Density-matrix conditions for the Petersen graph in the Hubbard model

The 10 sites have one orbital each, and the 15 bonds are 1–2–3–4–5, 1–5, 1–6, 2–7, 3–8, 4–9, 5–10, 6–8, 6–9, 7–9, 7–10 and 8–10. The Hamiltonian is H = −t Σ hᵢⱼ + U Σ nᵢ↑nᵢ↓, where hᵢⱼ = Σσ (c†ᵢσ cⱼσ + h.c.) hops along a bond. Here t = −1 and U = 4, so energies are in units of |t|.

We bound E₀, the lowest energy of this finite lattice model with 12 electrons and any spin, by minimizing ⟨H⟩ under conditions that every two-electron density matrix obeys. The dual solutions are verified in interval arithmetic.

Bounds are rounded outwards (lower ones down, upper ones up). Gaps, gains and their percentages come from the printed numbers.

The one-electron levels are −2 (four times), 1 (five times) and 3, so 12 free electrons leave an open shell, with four in the five orbitals at 1. The best determinant found, with Sᶻ = 2, gives E₀ ≤ 0.381 and a Lanczos vector of spin 2 over 44,100 determinants gives E₀ ≤ −0.559, a correlation energy of 0.940.

Averaged over spin rotations and the 120 permutations of the sites that preserve H, the one- and two-electron density matrices have 47 distinct entries, which fix ⟨H⟩ and are tied by ⟨Σnᵢ⟩ = 12 and ⟨c†c(Σnᵢ − 12)⟩ = 0. Condition D asks for ⟨A†A⟩ ≥ 0 for every combination A of products cc, which gives blocks of 55 singlet and 45 triplet pairs. Alone, it lets all 66 electron pairs take the ground state of two electrons with the one-body terms divided by 11. That energy is at least −0.3567 for a singlet and −0.3637 for a triplet, so E₀ ≥ 66×(−0.3637) = −24.0042. This puts 3.00 electrons in one orbital.

Q does the same for c†c†, and G for c†c less a constant, with 100 charge and 100 spin operators. T1 and T2 ask for ⟨A†A + AA†⟩ ≥ 0 with A made of ccc or of c†cc, in which three-electron terms cancel; T2 has 1000 spin-½ and 450 spin-3/2 operators. Symmetry splits the blocks further.

conditions | largest block | seconds | E₀ ≥ | gap/correlation energy
DQ | 19 | 0.09 | −2.604 | 218%
DG | 28 | 0.2 | −2.491 | 206%
DQG | 28 | 0.2 | −1.599 | 111%
DQG + T1 | 84 | 0.9 | −1.389 | 88%
DQG + T2 terms within a bond | 31 | 0.2 | −1.599 | 111%
DQG + T2 terms on any two sites | 76 | 0.5 | −1.579 | 109%
DQG + T1 + T2 | 256 | 12 | −1.148 | 63%

The optima found violate the missing conditions by these lowest eigenvalues, for A with a unit vector of coefficients over distinct products of spin orbitals.

optimum | Q (singlet, triplet) | G (charge, spin) | T1 (spin ½, 3/2) | T2 (spin ½, 3/2)
D | −2.0, −0.50 | −4.0, −0.33 | −2.0, −0.50 | −4.0, −0.33
DQ | imposed | −0.16, −0.15 | −0.079, −0.033 | −0.22, −0.17
DG | −0.085, −0.027 | imposed | −0.098, −0.023 | −0.19, −0.074
DQG | imposed | imposed | −0.079, −0.0061 | −0.20, −0.074
DQG + T1 | imposed | imposed | imposed | −0.023, −0.020

A most violated T2 operator at the DQG optimum has 0%, 31% and 69% of its weight on one, two and three sites. Of the 0.451 that T1 and T2 gain together, T1 alone brings 47% and T2 within bonds 0%. Taking one block out of DQG lowers its unrounded bound by 0.672 for Q's singlets, 0.306 for G's spin block, 0.119 for D's singlets, 0.076 for Q's triplets and 0.037 for G's charge block, and by under 0.001 for D's triplets. Some of the uncertified optimal moments compare with the symmetry-averaged trial state's as follows.

moment | DQ | DQG | all five | trial state
⟨n₁↑n₁↓⟩ | 0.212 | 0.229 | 0.241 | 0.255
⟨h₁₂⟩ | −0.739 | −0.717 | −0.719 | −0.718
⟨S₁·S₂⟩ | −0.210 | −0.114 | −0.086 | −0.057
natural occupation 5 | 0.839 | 0.856 | 0.851 | 0.847
natural occupation 6 | 0.839 | 0.856 | 0.851 | 0.847
natural occupation 7 | 0.839 | 0.856 | 0.851 | 0.847
natural occupation 8 | 0.839 | 0.856 | 0.851 | 0.847

As U varies, the first three rungs give these lower bounds.

U | best determinant | trial spin | E₀ ≤ | DQ | DG | DQG | last gap/correlation energy
−4 | −29.388 | 0 | −30.656 | −121.575 | −31.453 | −31.067 | 32%
1 | −8.815 | 2 | −8.885 | −9.291 | −9.175 | −9.027 | 203%
2 | −5.670 | 2 | −5.947 | −6.954 | −6.735 | −6.380 | 156%
4 | 0.381 | 2 | −0.559 | −2.604 | −2.491 | −1.599 | 111%
8 | 10.314 | 2 | 8.909 | 5.698 | 4.498 | 7.145 | 126%
16 | 27.173 | 2 | 25.945 | 21.908 | 16.108 | 23.661 | 186%